Quantum bond vibrations in a C₂₆H₁₆²⁺ skeleton with six six-membered rings

In a Su–Schrieffer–Heeger model without Coulomb terms, 24 π electrons in all, each of spin ½, move on 26 carbon atoms, bonded along 1–2–3–4–5–6–7–8–9–10–11–12–13–14–15–16–17–18–19–14, 1–26–25–24–3, 6–11, 7–24, 10–15, 16–23–22–21–20–17. The one-electron matrix h has −t on each of the 31 bonds, and each t is the coordinate of its own untruncated oscillator, with the potential (t − 1)²/κ and the quantum ω. In units of an unstrained bond's hopping, κ = 0.8 and ω = 0.1. Enclose the ground energy E, counted from the free oscillators' zero-point energy.

Bounds are rounded outwards (lower ones down, upper ones up), and both terms of a bond's energy are rounded so as to lower it. The tables' gaps come from the printed numbers.

At t = 1, det(x + h) = x²⁶ − 31x²⁴ + 419x²² − 3263x²⁰ + 16305x¹⁸ − 55097x¹⁶ + 129219x¹⁴ − 212312x¹² + 243425x¹⁰ − 191417x⁸ + 99761x⁶ − 32421x⁴ + 5851x² − 441. The occupied Hückel levels are −2.563, −2.374, −2.078, −1.790, −1.566, −1.476, −1.358, −1.233, −1.106, −0.909, −0.786, −0.599, which before rounding give −35.674. A Lewis structure that doubles 1–26, 2–3, 4–5, 6–7, 8–9, 10–15, 11–12, 13–14, 16–23, 17–20, 18–19, 21–22, at t = 1.8, gives E ≤ −12·2.8 = −33.6.

At any geometry the electrons' energy is at least −tr|X| − 2μ, with X = h − μ, and tr|X| ≤ tr(A + XA⁻¹X)/2 for every matrix A > 0. That is quadratic in the t's, so H lies above a set of softened harmonic oscillators. For μ = 0 and a diagonal A, each atom adds −A/2. A bond gains −ct², with c the mean of 1/A on its two atoms, and its ground energy is −c/(1 − κc) + (ω/2)(√(1 − κc) − 1).
A = 2.4, as in McClelland's bound, gives E ≥ −26·1.2 − 31(0.625 + 0.0092) = −50.8602. Better, take A = 2.2 on the 16 atoms with two bonds and 2.6 on the ten atoms with three bonds:
ten bonds of type 2–2: c = 5/11, 1 − κc = 7/11, energy −0.7143 − 0.0102
twelve bonds of type 2–3: c = 60/143, 1 − κc = 95/143, energy −0.6316 − 0.0093
nine bonds of type 3–3: c = 5/13, 1 − κc = 9/13, energy −0.5556 − 0.0084
So E ≥ −(16·2.2 + 10·2.6)/2 − 10·0.7245 − 12·0.6409 − 9·0.564 = −50.6118.

From above, relaxing the bonds to t = 1 + κp, with p the bond order, moves the levels to −3.66, −3.43, −3.05, −2.65, −2.32, −2.21, −1.99, −1.81, −1.61, −1.38, −1.17, −1.00, at an elastic cost of 8.466. From the unrounded levels, that determinant gives E ≤ −44.095, and mixing in states with one phonon and one electron–hole pair gives E ≤ −44.219 (80 ms). The unrounded levels' HOMO–LUMO gap goes from 0.093 to 0.351. The tables give upper minus lower bound relative to the upper bound's gain over Hückel, here 8.545. The choice A = |X|, with μ at the Fermi level, makes the inequality exact at one geometry. At the relaxed one its diagonal is 2.05, 1.94, 2.33, 1.89, 1.97, 2.24, 2.26, 1.94, 1.91, 2.29, 2.25, 1.96, 1.92, 2.31, 2.19, 2.29, 2.29, 1.98, 1.97, 1.98, 2.02, 2.03, 1.97, 2.26, 1.98, 2.00. The first two rows are worked above, and the last bound is a separate certificate with a full matrix A.
A | E ≥ | gap
a number | −50.8602 | 78%
by number of bonds | −50.6118 | 75%
|X| with every t ≈ 1.46 | no bound: the oscillators are unstable | undefined
|X| at the relaxed geometry | no bound: the oscillators are unstable | undefined
optimized (80 ms) | −44.860 | 7.5%

The optimized A leaves frequencies of 0.34 to 0.80 times ω. Against the determinant it loses 0.765, 19% of that in the potential's minimum and 81% in zero-point energy, while the phonon admixture gains 0.124. Uncertified:
bonds | Hückel p | relaxed t | mean t in the lower bound
1–2 | 0.66 | 1.55 | 1.55
1–26 | 0.66 | 1.51 | 1.49
2–3 | 0.55 | 1.43 | 1.44
3–4 | 0.55 | 1.45 | 1.42
3–24 | 0.53 | 1.42 | 1.41
4–5 | 0.59 | 1.46 | 1.53
5–6 | 0.65 | 1.54 | 1.46
6–7, 10–15 | 0.46 | 1.35 | 1.39
6–11 | 0.42 | 1.30 | 1.36
7–8 | 0.66 | 1.56 | 1.47
7–24 | 0.42 | 1.30 | 1.35
8–9 | 0.56 | 1.41 | 1.52
9–10 | 0.60 | 1.52 | 1.44
10–11 | 0.53 | 1.40 | 1.40
11–12 | 0.61 | 1.53 | 1.45
12–13 | 0.61 | 1.47 | 1.54
13–14 | 0.60 | 1.49 | 1.43
14–15 | 0.50 | 1.43 | 1.41
14–19 | 0.50 | 1.36 | 1.41
15–16 | 0.52 | 1.42 | 1.38
16–17 | 0.52 | 1.43 | 1.41
16–23 | 0.55 | 1.43 | 1.45
17–18 | 0.50 | 1.37 | 1.40
17–20 | 0.59 | 1.47 | 1.44
18–19 | 0.78 | 1.65 | 1.57
20–21 | 0.68 | 1.57 | 1.54
21–22 | 0.62 | 1.47 | 1.48
22–23 | 0.70 | 1.59 | 1.54
24–25 | 0.63 | 1.52 | 1.47
25–26 | 0.62 | 1.50 | 1.53

one change | range of relaxed t | E ≥, relaxed A | E ≥, optimized A | E ≤ | gap
ω = 0.03 | as above | unstable | −44.386 | −44.135 | 3.0%
ω = 0.3 | as above | unstable | −45.943 | −44.416 | 17%
ω = 0.5 | as above | unstable | −46.865 | −44.576 | 26%
ω = 1 | as above | unstable | −48.894 | −44.886 | 44%
κ = 0.1 | 1.04 to 1.08 | −36.898 | −36.869 | −36.744 | 12%
κ = 0.2 | 1.08 to 1.16 | −38.099 | −38.032 | −37.813 | 10%
κ = 0.3 | 1.12 to 1.24 | −39.289 | −39.183 | −38.882 | 9.4%
κ = 1.2 | 1.42 to 2.00 | unstable | −49.387 | −48.497 | 6.9%
κ = 1.5 | 1.51 to 2.27 | unstable | −52.804 | −51.713 | 6.8%